Magnetization steps of spins 1/2 on a hexagonal cupola

All 18 sites have spin s = 1/2. H = Σ J Sᵢ·Sⱼ over 30 bonds:
J = 1 on the path 1–2–…–12, the path 13–14–…–18, 1–12, 1–13, 2–13, 3–14, 4–14, 5–15, 6–15, 7–16, 8–16, 9–17, 10–17, 11–18, 12–18, 13–18
Bound the lowest energy E(S) of each total spin. With M the total Sᶻ, which M are provably the ground state's in H − hM?

Bounds on E(S) are rounded outwards (lower ones down, upper ones up), and the largest ε is rounded up. Gaps, steps and percentages come from the printed numbers.

The polarized state has E(9) = 30×0.25 = 7.5. A magnon Σ uᵢS⁻ᵢ lowers this by ε if εuᵢ = Σⱼ J sⱼ(uᵢ − uⱼ). Here Σⱼ J sⱼ is 1.5 on {1…12} and 2 on {13…18}, which leads to ε(ε − 3/2)²(ε − 5/2)(ε² − (9/2)ε + 4)(ε³ − (9/2)ε² + (11/2)ε − 9/8)²(ε³ − (11/2)ε² + 9ε − 33/8)² = 0. The largest ε is the top root of ε² − (9/2)ε + 4, just under 3.2808. Magnons are bosons whose hard cores and SᶻSᶻ repulsion (J > 0) only raise the energy, so E(9 − k) ≥ 7.5 − 3.2808k, and ε is the saturation field.

For S = 7, split H − 3.5M into solvable pieces, whose minima add up to a lower bound. S(A) sums the spins on the sites A, and a ⊗ b → c gives the sizes of two spins and of their sum. M′ is a piece's own M:
  S₁·S₁₂ − M′ is least at 1/2 ⊗ 1/2 → 0: −0.75 − 1×0 = −0.75; likewise S₂·S₃, S₄·S₅, S₆·S₇, S₈·S₉ and S₁₀·S₁₁
  S₁₃·S₁₄ − M′ is least at 1/2 ⊗ 1/2 → 0: −0.75 − 1×0 = −0.75; likewise S₁₃·S₁₈, S₁₄·S₁₅, S₁₅·S₁₆, S₁₆·S₁₇ and S₁₇·S₁₈
  0.5 S(1,2,13)² − 1.5M′ is least at spin 1/2: 0.5×0.75 − 1.5×(1/2) = −0.375; likewise S(3,4,14)², S(5,6,15)², S(7,8,16)², S(9,10,17)² and S(11,12,18)²
The pieces' fields total 1.5 + 1 = 2.5 on 1…12; 1.5 + 2×1 = 3.5 on 13…18. The field missing on single spins costs at most 12×1×(1/2) = 6. Subtract the squares' s(s+1) terms, 6.75. The sum is −6×0.75 − 6×0.75 − 6×0.375 − 6 − 6.75 = −24, so at M = S, E(S) ≥ −24 + 3.5S.

A moment bound minimizes ⟨H⟩ requiring only ⟨O†O⟩ ≥ 0 for spin polynomials O of a given degree, and that S² acts as S(S+1) in the moments used. From degree 2 it also uses two facts about a sector's lowest state: ⟨[H, Sᵢ·Sⱼ×Sₖ]⟩ = 0, and ⟨[O, [H, O]]⟩ ≥ 0 for O = Σ c Sᵢ·Sⱼ. At S = 7 the sizes are 18 (<0.1 s) and 842 (3 s) moments. Certified bounds on E(S), with the pieces retuned for each S:
S | multiplets | magnons ≥ | pieces ≥ | degree 1 ≥ | degree 2 ≥ | trial ≤
8 | 17 | 4.219 | 4.000 | −4.951 | 4.218 | 4.220
7 | 135 | 0.938 | 0.500 | −7.351 | 1.154 | 1.257
6 | 663 | −2.343 | −2.250 | −9.451 | −1.418 | −1.087
5 | 2244 | −5.624 | −4.750 | −11.251 | −3.658 | −3.079
4 | 5508 | −8.904 | −7.250 | −12.751 | −5.602 | −4.954
3 | 9996 | −12.185 | −9.750 | −13.951 | −7.173 | −6.591
2 | 13,260 | −15.466 | −10.750 | −14.851 | −8.316 | −7.783
1 | 11,934 | −18.747 | −11.750 | −15.451 | −9.022 | −8.616
0 | 4862 | −22.028 | −12.000 | −15.751 | −9.314 | −9.161

Relative to the spectrum's width, about 7.5 + 9.161 = 16.661, the worst gaps to the trial energies are 77% for magnons (at S = 0), 19% for pieces (at S = 3), 55% for degree 1 (at S = 8) and 3.9% for degree 2 (at S = 4).

M = S is lowest wherever its trial energy − hS is below the lower bound − hS′ of every other spin S′. That proves these steps below saturation:
  M = 0 between h = 0 and −9.022 + 9.161 = 0.139
  M = 7 between h = 1.257 + 1.418 = 2.675 and 4.219 − 1.257 = 2.962
  M = 8 between h = 4.22 − 1.154 = 3.066 and 7.5 − 4.22 = 3.28
The widest of these, at 7/9 of the full M, spans 8.7% of the saturation field. The table leaves M = 1, 2, 3, 4, 5 and 6 undecided.